A one-dimensional mixture of four Bose gases and one Fermi gas with contact repulsion

Spinless particles fill an infinite line, with ħ = 1, total density 1 and pair potentials λc δ(x − x′). We bound the ground-state energy per particle, E, at λ = 0.05, 0.2, 1 and 10.

Species | Density | Mass | c with A | c with B | c with C | c with D | c with E
A (boson) | 0.4 | 1 | 2 | 2 | 0 | 0 | 1
B (boson) | 0.1 | 1 | 2 | 4 | 2 | 0 | 2
C (boson) | 0.1 | 0.5 | 0 | 2 | 2 | 1 | 1
D (boson) | 0.1 | 0.5 | 0 | 0 | 1 | 3 | 4
E (fermion) | 0.3 | 4 | 1 | 2 | 1 | 4 | –

Bounds on E and e(γ) are rounded outwards (lower ones down, upper ones up). Gaps come from the printed numbers.

A Lieb–Liniger gas of density n, inverse mass μ and coupling g has the energy density μn³e(γ)/2, with γ = g/(μn). Here e rises from γ at weak coupling to π²/3, and is enclosed from its integral equation, at the unrounded γ. The lowest state of any symmetry is bosonic, so this is a lower bound for any set of species that share μ and g. Split H into such pieces, where the μ's of those that hold a species add to at most its 1/mass, and the g's of those that hold a pair to at most its λc. The pieces' energies add to a lower bound. Like fermions never meet, so their coupling counts as ∞.

λ | Piece | n | μ | g | γ | e(γ) ≥ | Energy
0.05 | ABE | 0.8 | 0.053 | 0.05 | 1.18 | 0.7238 | 0.00982
0.05 | BCE | 0.5 | 0.013 | 0.024 | 3.69 | 1.518 | 0.00123
0.05 | CDE | 0.5 | 0.014 | 0.0257 | 3.67 | 1.514 | 0.00132
0.05 | AB | 0.5 | 0.76 | 0.05 | 0.132 | 0.1124 | 0.00534
0.05 | BC | 0.2 | 0.13 | 0.026 | 1.00 | 0.6391 | 0.00033
0.05 | BE | 0.4 | 0.0081 | 0.0257 | 7.93 | 2.139 | 0.00055
0.05 | CD | 0.2 | 1.843 | 0.0243 | 0.0659 | 0.05902 | 0.00044
0.05 | DE | 0.4 | 0.031 | 0.1 | 8.06 | 2.152 | 0.00213
0.05 | B | 0.1 | 0.0359 | 0.0243 | 6.77 | 2.015 | 0.00004
0.05 | E | 0.3 | 0.1309 | ∞ | ∞ | 3.289 | 0.00581
So E ≥ 0.0270. Unused coupling: BC 0.05, BE 0.0003, CE 0.0003, DE 0.0743.
0.2 | ABE | 0.8 | 0.14 | 0.2 | 1.79 | 0.9733 | 0.03488
0.2 | BCE | 0.5 | 0.061 | 0.2 | 6.56 | 1.990 | 0.00759
0.2 | AB | 0.5 | 0.798 | 0.2 | 0.501 | 0.3667 | 0.01829
0.2 | CD | 0.2 | 1.939 | 0.2 | 0.516 | 0.3755 | 0.00291
0.2 | DE | 0.4 | 0.0477 | 0.398 | 20.9 | 2.744 | 0.00419
0.2 | B | 0.1 | 0.001 | 0.2 | 2000 | 3.283 | 2×10⁻⁶
0.2 | D | 0.1 | 0.0133 | 0.002 | 1.50 | 0.8637 | 0.00001
0.2 | E | 0.3 | 0.0013 | ∞ | ∞ | 3.289 | 0.00006
So E ≥ 0.0679. Unused coupling: BC 0.2, DE 0.402.
1 | ABE | 0.8 | 0.25 | 1 | 5.00 | 1.768 | 0.1132
1 | AB | 0.5 | 0.75 | 1 | 2.67 | 1.260 | 0.0591
1 | CD | 0.2 | 1.5 | 1 | 3.33 | 1.435 | 0.0086
1 | C | 0.1 | 0.5 | 1 | 20.0 | 2.724 | 0.0007
1 | D | 0.1 | 0.5 | 2 | 40.0 | 2.984 | 0.0007
So E ≥ 0.182. Unused coupling: BB 2, BC 2, BE 1, CE 1, DE 4.
10 | ABE | 0.8 | 0.25 | 9.5 | 47.5 | 3.029 | 0.1939
10 | AB | 0.5 | 0.75 | 10.5 | 28.0 | 2.868 | 0.1344
10 | CD | 0.2 | 2 | 10 | 25.0 | 2.823 | 0.0226
So E ≥ 0.350. Unused coupling: AE 0.5, BB 20, BC 20, BE 10.5, CC 10, CE 10, DD 20, DE 40.

From above, a group of species shares one Lieb–Liniger wavefunction, with μ averaged over its particles and g over its pairs. Groups that overlap are independent, and add the mean field λc n n′ for each two of their species. Separate domains divide the line; n is then the density inside one, and its energy is weighted by its share.

λ | Group | Domain (share) | n | μ | g | γ | e(γ) ≤ | Energy
0.05 | AB | 1 (1) | 0.5 | 1 | 0.104 | 0.208 | 0.1706 | 0.01066
0.05 | C | 1 (1) | 0.1 | 2 | 0.1 | 0.500 | 0.3660 | 0.00037
0.05 | D | 1 (1) | 0.1 | 2 | 0.15 | 0.750 | 0.5103 | 0.00051
0.05 | E | 1 (1) | 0.3 | 0.25 | ∞ | ∞ | 3.290 | 0.01110
Mean field adds 0.01800, so E ≤ 0.0407.
0.2 | A | 1 (0.8) | 0.5 | 1 | 0.4 | 0.800 | 0.5372 | 0.02686
0.2 | C | 1 (0.8) | 0.125 | 2 | 0.4 | 1.60 | 0.9024 | 0.00141
0.2 | E | 1 (0.8) | 0.375 | 0.25 | ∞ | ∞ | 3.290 | 0.01735
0.2 | B | 2 (0.2) | 0.5 | 1 | 0.8 | 1.60 | 0.9024 | 0.01128
0.2 | D | 2 (0.2) | 0.5 | 2 | 0.6 | 0.600 | 0.4259 | 0.01065
Mean field adds 0.03750, so E ≤ 0.1051.
1 | A | 1 (0.51) | 40/51 | 1 | 2 | 2.55 | 1.227 | 0.1510
1 | C | 1 (0.51) | 10/51 | 2 | 2 | 5.10 | 1.786 | 0.0069
1 | D | 1 (0.51) | 10/51 | 2 | 3 | 7.65 | 2.112 | 0.0081
1 | B | 2 (0.14) | 5/7 | 1 | 4 | 5.60 | 1.863 | 0.0475
1 | E | 3 (0.35) | 6/7 | 0.25 | ∞ | ∞ | 3.290 | 0.0906
Mean field adds 0.0196, so E ≤ 0.324.
10 | A | 1 (0.59) | 40/59 | 1 | 20 | 29.5 | 2.888 | 0.2655
10 | CD | 1 (0.59) | 20/59 | 2 | 17.5 | 25.8 | 2.837 | 0.0652
10 | B | 2 (0.14) | 5/7 | 1 | 40 | 56.0 | 3.068 | 0.0783
10 | E | 3 (0.27) | 10/9 | 0.25 | ∞ | ∞ | 3.290 | 0.1523
So E ≤ 0.562.

Method | λ = 0.05 | λ = 0.2 | λ = 1 | λ = 10
E ≥, pieces of one species (0.04 s per λ) | 0.0189 | 0.0350 | 0.074 | 0.116
E ≥, pieces of up to two species (0.1 s) | 0.0243 | 0.0571 | 0.151 | 0.289
E ≥, pieces of up to three species (0.2 s) | 0.0270 | 0.0679 | 0.182 | 0.350
E ≥, pieces of up to four species (0.2 s) | 0.0270 | 0.0679 | 0.182 | 0.350
E ≥, pieces of up to five species (0.2 s) | 0.0270 | 0.0679 | 0.182 | 0.350
E ≤, all independent | 0.0410 | 0.1231 | 0.515 | 4.517
E ≤, one group | 1.6039 | 1.6039 | 1.604 | 1.604
E ≤, all apart | 0.0947 | 0.2183 | 0.557 | 1.182
E ≤, best grouping | 0.0407 | 0.1051 | 0.324 | 0.562
best gap/upper bound | 34% | 35% | 44% | 38%